Entropy of the two-species Widom–Rowlinson gas on the kagome lattice

The infinite kagome lattice has sites A, B and C in each cell (x,y). The bonds are A–B, A–B(−1,0), A–C, A–C(0,−1), B–C, B–C(1,−1) and their translates, where a bare letter means cell 0. Each site is empty (0, with n = 0) or holds a particle a or b (n = 1). cᵢⱼ is 1 for two particles of different species and otherwise 0. The Boltzmann weight has a factor (1 − cᵢⱼ) for each bond. Z sums these weights on a box of N sites with free boundaries. Bound p = lim (ln Z)/N, the entropy per site.

Bounds are rounded outwards (lower ones down, upper ones up). Gaps and percentages come from the printed numbers.

Give the states 0, a, b independent probabilities (1/2, 1/2, 0) on every site, which breaks no exclusion. No state has an entropy above p, so p ≥ 0.6931.

Order the sites by y, then x, then letter, and write the weight as a product of one factor W per site, which depends on that site and on a few earlier ones, its shield. Summing over the last site turns its W into a number R(shield), and so on backwards, so each site multiplies Z by between min R and max R. Moving a positive factor from some sites in one W to their translates in another leaves p unchanged, and can make R more even. Each site is numbered 0, and its shield 1, 2, … is the first k of its list.
A: B(−1,0), C(0,−1), C(1,−1), C(−1,0), C(2,−1), C(−2,0), C(3,−1)
B: A, C(1,−1), C(2,−1), C(−1,0), C(3,−1), C(−2,0), C(4,−1)
C: B, A, C(−1,0), C(2,−1), C(−2,0), C(1,−1), C(3,−1)
Shield states are listed up to permuting the species. States that break an exclusion within the shield cannot occur, and are left out.

With nothing moved, only the sites that interact with site 0 matter.
A: With the exclusion already obeyed on 1–2, W = (1 − c₀₁)(1 − c₀₂), so R(00) = 3, R(0a) = R(a0) = R(aa) = 2.
B: W = (1 − c₀₁)(1 − c₀₂), so R(00) = 3, R(0a) = R(a0) = R(aa) = 2, R(ab) = 1.
C: With the exclusion already obeyed on 1–2, W = (1 − c₀₁)(1 − c₀₂), so R(00) = 3, R(0a) = R(a0) = R(aa) = 2.
Hence 2 × 1 × 2 ≤ e^(3p) ≤ 3 × 3 × 3, and 0.462 ≤ p ≤ 1.099.

At k = 2, move factors from 1 of A to 0 of B; 2 of A to 0 of C; 2 of C to 0 of A; 1 of C to 0 of B; 1,2 of A to 0,2 of B and 1,2 of C to 0,1 of B.
A: With the exclusion already obeyed on 1–2, W = (1 − c₀₁)(1 − c₀₂) · (7/5)^(−n₀ + n₁ − n₁n₂ + n₂), so R(00) = 1 + 2×5/7 = 17/7, R(0a) = R(a0) = R(aa) = 7/5 + 1 = 12/5.
B: W = (1 − c₀₁)(1 − c₀₂) · (5/7)^(2n₀ − n₀n₁ − n₀n₂), so R(00) = 1 + 2×25/49 = 99/49, R(0a) = R(a0) = 1 + 5/7 = 12/7, R(aa) = 2, R(ab) = 1.
C: With the exclusion already obeyed on 1–2, W = (1 − c₀₁)(1 − c₀₂) · (5/7)^(n₀ − n₁ + n₁n₂ − n₂), so R(00) = 1 + 2×5/7 = 17/7, R(0a) = R(a0) = R(aa) = 7/5 + 1 = 12/5.
Hence 12/5 × 1 × 12/5 ≤ e^(3p) ≤ 17/7 × 99/49 × 17/7, and 0.583 ≤ p ≤ 0.826.

At k = 3, move factors from 1 of A to 0 of B; 2 of A to 0 of C; 2 of C to 0 of A; 1 of C to 0 of B; 1,2 of A to 0,2 of B; 1,2 of C to 0,1 of B and 1,2 of B to 0,3 of A.
A: With the exclusion already obeyed on 1–2, W = (1 − c₀₁)(1 − c₀₂) · (17/12)^(−n₀ + n₁ − n₁n₂ + n₂) · (7/12)^c₀₃, so R(000) = 1 + 2×12/17 = 41/17, R(00a) = 1 + 12/17 + 7/17 = 36/17, R(0ab) = R(a0b) = R(aab) = 17/12 + 7/12 = 2, and otherwise R = 29/12.
B: W = (1 − c₀₁)(1 − c₀₂) · (12/17)^(2n₀ − n₀n₁ − n₀n₂) · (12/7)^c₁₂, so R(000) = R(00a) = 1 + 2×144/289 = 577/289, R(aa0) = R(aaa) = R(aab) = 2, R(ab0) = R(aba) = R(abb) = 12/7, and otherwise R = 29/17.
C: With the exclusion already obeyed on 1–2, W = (1 − c₀₁)(1 − c₀₂) · (12/17)^(n₀ − n₁ + n₁n₂ − n₂), so R(000) = R(00a) = 1 + 2×12/17 = 41/17, and otherwise R = 29/12.
Hence 2 × 29/17 × 41/17 ≤ e^(3p) ≤ 29/12 × 2 × 29/12, and 0.702 ≤ p ≤ 0.820.

Next, arbitrary moved factors are optimized for each side separately, the lower one by a local search. The upper bound is then the Markov entropy decomposition, which replaces the entropy per site by that of a site given its shield. Gaps are relative to Δ ≈ 0.774, the midpoint of the best bounds.
k | shield states | p ≥ | p ≤ | gap/Δ | time
2 | 13 | 0.735 | 0.819 | 11% | 0.1 s
3 | 36 | 0.761 | 0.785 | 3.1% | 0.2 s
4 | 99 | 0.767 | 0.781 | 1.8% | 0.3 s
5 | 294 | 0.7713 | 0.7774 | 0.79% | 0.6 s
6 | 825 | 0.7731 | 0.7756 | 0.32% | 4 s
7 | 2,472 | 0.77401 | 0.77467 | 0.085% | 6 s

Adding C(3,−1) for A, C(4,−1) for B and C(3,−1) for C at k = 7 divides the gap by 3.8, while adding C(−1,0) for A, C(−1,0) for B and C(2,−1) for C at k = 4 removes 42% of it. The Bethe approximation, 0.7558, lies 2.4% of Δ below the best lower bound. At k = 5, the upper bound is 1.099 with nothing moved, 0.8814 with one-site factors, 0.7854 with pairs, 0.7778 with triples and 0.7774 with four-site factors, as with all factors.

The local distribution that attains the k = 7 upper bound has, uncertified, ⟨nᵢ⟩ = 0.438, against 0.500 in the product state. With an added weight w^(nᵢ) for each site, the bounds on p are these.
w | product state ≥ | k = 5 ≥ | k = 5 ≤
4/5 | 0.587 | 0.6796 | 0.6830
7/8 | 0.628 | 0.7155 | 0.7198
10/11 | 0.646 | 0.7312 | 0.7359
1 | 0.693 | 0.7713 | 0.7774
11/10 | 0.741 | 0.8129 | 0.8206
8/7 | 0.761 | 0.8300 | 0.8385
5/4 | 0.810 | 0.871 | 0.882